Weighted clusters for the transverse-field Ising ferromagnet on the frustrated bilayer anisotropic triangular lattice, J = (−0.2, −0.3, −0.8, −1, −1), h = 6

Spins 1/2 with Pauli matrices X, Y, Z sit on the infinite frustrated bilayer anisotropic triangular lattice. Its 2D cell has two sites (A1, A2), and A1(0,1) is A1 shifted by (0,1) cells. Each cell's 13 bonds form five symmetry classes:
class 1, J₁ = −0.2: A1–A1(0,1), A1–A1(1,−1), A2–A2(0,1), A2–A2(1,−1) (in a layer, making separate nets)
class 2, J₂ = −0.3: A1–A1(1,0), A2–A2(1,0) (in a layer, making chains)
class 3, J₃ = −0.8: A1–A2 (rungs, making dimers)
class 4, J₄ = −1: A1–A2(0,1), A1–A2(0,−1), A1–A2(1,−1), A1–A2(−1,1) (diagonals between the layers, making separate nets)
class 5, J₅ = −1: A1–A2(1,0), A1–A2(−1,0) (diagonals between the layers, making chains)
H = Σ J ZᵢZⱼ − h Σ Xᵢ counts each bond once, with h = 6. Bound the ground-state energy per site, e.

Bounds are rounded outwards (lower ones down, upper ones up), and a tiny safety margin can shift even round values. Gaps and percentages come from the printed numbers.

Let z₁, z₂, z₃, z₄, z₅ be the means of ⟨ZZ⟩ over each class and x that of ⟨X⟩ over the sites. Then e = −0.4 z₁ − 0.3 z₂ − 0.4 z₃ − 2z₄ − z₅ − 6x. A site's X term anticommutes with its half of its bonds, of norm 4.1. Their squares add, so e ≥ −√(6² + 4.1²) ≥ −7.2671.

Any state bounds e from above. These repeat a unit along the given cell vectors, perhaps with commuting or disjoint gates on top, so that interval arithmetic can evaluate them on the infinite lattice.
optimized unit | repeated by | e ≤
two unentangled spins | (1,0) (0,1) | −6.2951
two spins with 13 commuting gates exp(−iθSᶻSᶻ), one a bond, in local axes | (1,0) (0,1) | −6.3338
one 16-site cluster | (3,−1) (1,−3) | −6.3187
one 14-site cluster joined by three 4-site gates | (2,−3) (1,2) | −6.3271

For Anderson's cluster bound, spread one cell's total couplings, −0.8 for z₁, −0.6 for z₂, −0.8 for z₃, −4 for z₄, −2 for z₅ and −12 for x, over the matching terms in a cluster, to make an operator W. Averaged over its symmetry copies, ⟨W⟩ = 2e in the ground state, so e ≥ λ/2 for its lowest eigenvalue λ. The weights can be tuned, and other terms added with weights that cancel over equivalent places, since neither changes that average. These are five of 38 clusters tried with tuned weights, each the best trade-off of bound and simplicity in its size range, except IV, picked as a weaker contrast:
I, a tetrahedron with two of its 20 neighbours: A1, A2, A2(0,1), A2(−1,1), A2(1,0), A2(−1,0)
II, A1 with seven of its 13 neighbours: A1, A2, A1(1,0), A1(−1,0), A1(0,1), A1(0,−1), A1(1,−1), A1(−1,1)
III, A1 with nine of its 13 neighbours: A1, A2, A1(1,0), A1(−1,0), A2(1,0), A2(−1,0), A1(0,1), A1(0,−1), A1(1,−1), A1(−1,1)
IV, a class-3 bond with eight of its twelve neighbours: A1, A2, A1(0,1), A1(0,−1), A2(0,1), A2(0,−1), A1(1,−1), A1(−1,1), A2(1,−1), A2(−1,1)
V, a class-3 bond with its twelve neighbours: A1, A2, A1(1,0), A1(−1,0), A2(1,0), A2(−1,0), A1(0,1), A1(0,−1), A2(0,1), A2(0,−1), A1(1,−1), A1(−1,1), A2(1,−1), A2(−1,1)

The table has certified lower bounds on e, with the number of free weights in brackets. The gap is from a row's best bound to the best trial state's energy, relative to that energy's magnitude, 6.3338.
cluster | sites | bonds by class | equal weights | tuned weights | added pair terms | added three-site terms | gap | seconds
I | 6 | 4+3+1+2+2 | −6.8598 | −6.5863 (5) | −6.5858 (9) | −6.5857 (23) | 4.0% | 0.2
II | 8 | 8+4+1+4+2 | −6.7891 | −6.4891 (5) | −6.4887 (9) | −6.4886 (28) | 2.4% | 0.8
III | 10 | 8+6+3+8+4 | −6.5744 | −6.4454 (10) | −6.4437 (25) | −6.4436 (122) | 1.7% | 10
IV | 10 | 8+4+5+8+4 | −6.5477 | −6.5031 (2) | −6.5030 (4) | −6.5028 (11) | 2.7% | 1
V | 14 | 16+8+7+16+8 | −6.4668 | −6.3937 (8) | −6.3904 (20) | not run | 0.89% | 25
On V, tuned weights close 55% of the gap from −6.4668 and added pair terms 2.5%. The 8 sites of II beat the 10 of IV by 0.0142.

Number the sites of III from 1 to 10. Each row's terms share its weight evenly.
for | terms | equal weight | mean in a ground state of that W | tuned weight
z₁ | 1–7, 1–8, 1–9, 1–10 | −0.4 | 0.341 | −0.7
z₁ | 3–7, 3–9, 4–8, 4–10 | −0.4 | 0.280 | −0.1
z₂ | 1–3, 1–4 | −0.2 | 0.306 | 0
z₂ | 2–5, 2–6 | −0.2 | 0.445 | −0.7
z₂ | 7–10, 8–9 | −0.2 | 0.287 | 0.1
z₃ | 1–2 | −4/15 | 0.473 | −0.8
z₃ | 3–5, 4–6 | −8/15 | 0.328 | 0
z₄ | 2–7, 2–8, 2–9, 2–10 | −2 | 0.437 | −3.9
z₄ | 5–7, 5–9, 6–8, 6–10 | −2 | 0.393 | −0.1
z₅ | 1–5, 1–6 | −1 | 0.425 | −0.3
z₅ | 2–3, 2–4 | −1 | 0.403 | −1.7
x | 1 | −1.2 | 0.794 | −1.3
x | 2 | −1.2 | 0.668 | −6.2
x | 3, 4 | −2.4 | 0.885 | −1.1
x | 5, 6 | −2.4 | 0.805 | −0.6
x | 7, 8, 9, 10 | −4.8 | 0.853 | −2.8
Equal weights let x be 0.668 on site 2 but 0.885 on the equivalent site 3. Tuning gives these two terms the weights −6.2 and −0.55, and both means become 0.823 in a mixture of the tuned W's lowest states. With these rounded weights, interval Cholesky factorization proves W ≥ −12.8921, so e ≥ −6.4461. The table's −6.4454 comes from a separate certificate, with the weights tuned to seven decimals.

The best lower bound is the table's entry for V with added pair terms, whose certificate isn't printed. So −6.3904 ≤ e ≤ −6.3338, which is 0.0387 to 0.0953 below the unentangled state's −6.2951. Quantum Monte Carlo on 968 sites at temperature 1/10 gives an uncertified −6.3387 ± 0.0022, 91% of the way from the lower bound to the upper.
uncertified mean | optimum of cluster V | best trial state | difference × coefficient in e
z₁ | 0.3491 | 0.4199 | −0.0283
z₂ | 0.3524 | 0.4220 | −0.0209
z₃ | 0.3630 | 0.4336 | −0.0282
z₄ | 0.3742 | 0.4355 | −0.1226
z₅ | 0.3743 | 0.4354 | −0.0611
x | 0.8128 | 0.7599 | 0.3174
The last column adds up to 0.0563, which differs from cluster V's gap of 0.0566 owing to rounding.

Retuning cluster III, without added terms, at other values of h gives these bounds, beside some of its uncertified means:
h | e ≥ | x
0 | −4.1001 | 0.00
2 | −4.3448 | 0.25
4 | −5.0956 | 0.51
8 | −8.2406 | 0.94
10 | −10.1638 | 0.97
14 | −14.1006 | 0.99
Used as a trial state at another h, the original ground state has energy e + (−x)(h − 6), which can't be below that row's bound. Since e ≤ −6.3338, h = 8 gives x ≤ (−8.2406 + 6.3338)/(−2) ≤ 0.954 and h = 4 gives x ≥ (−5.0956 + 6.3338)/2 ≥ 0.619.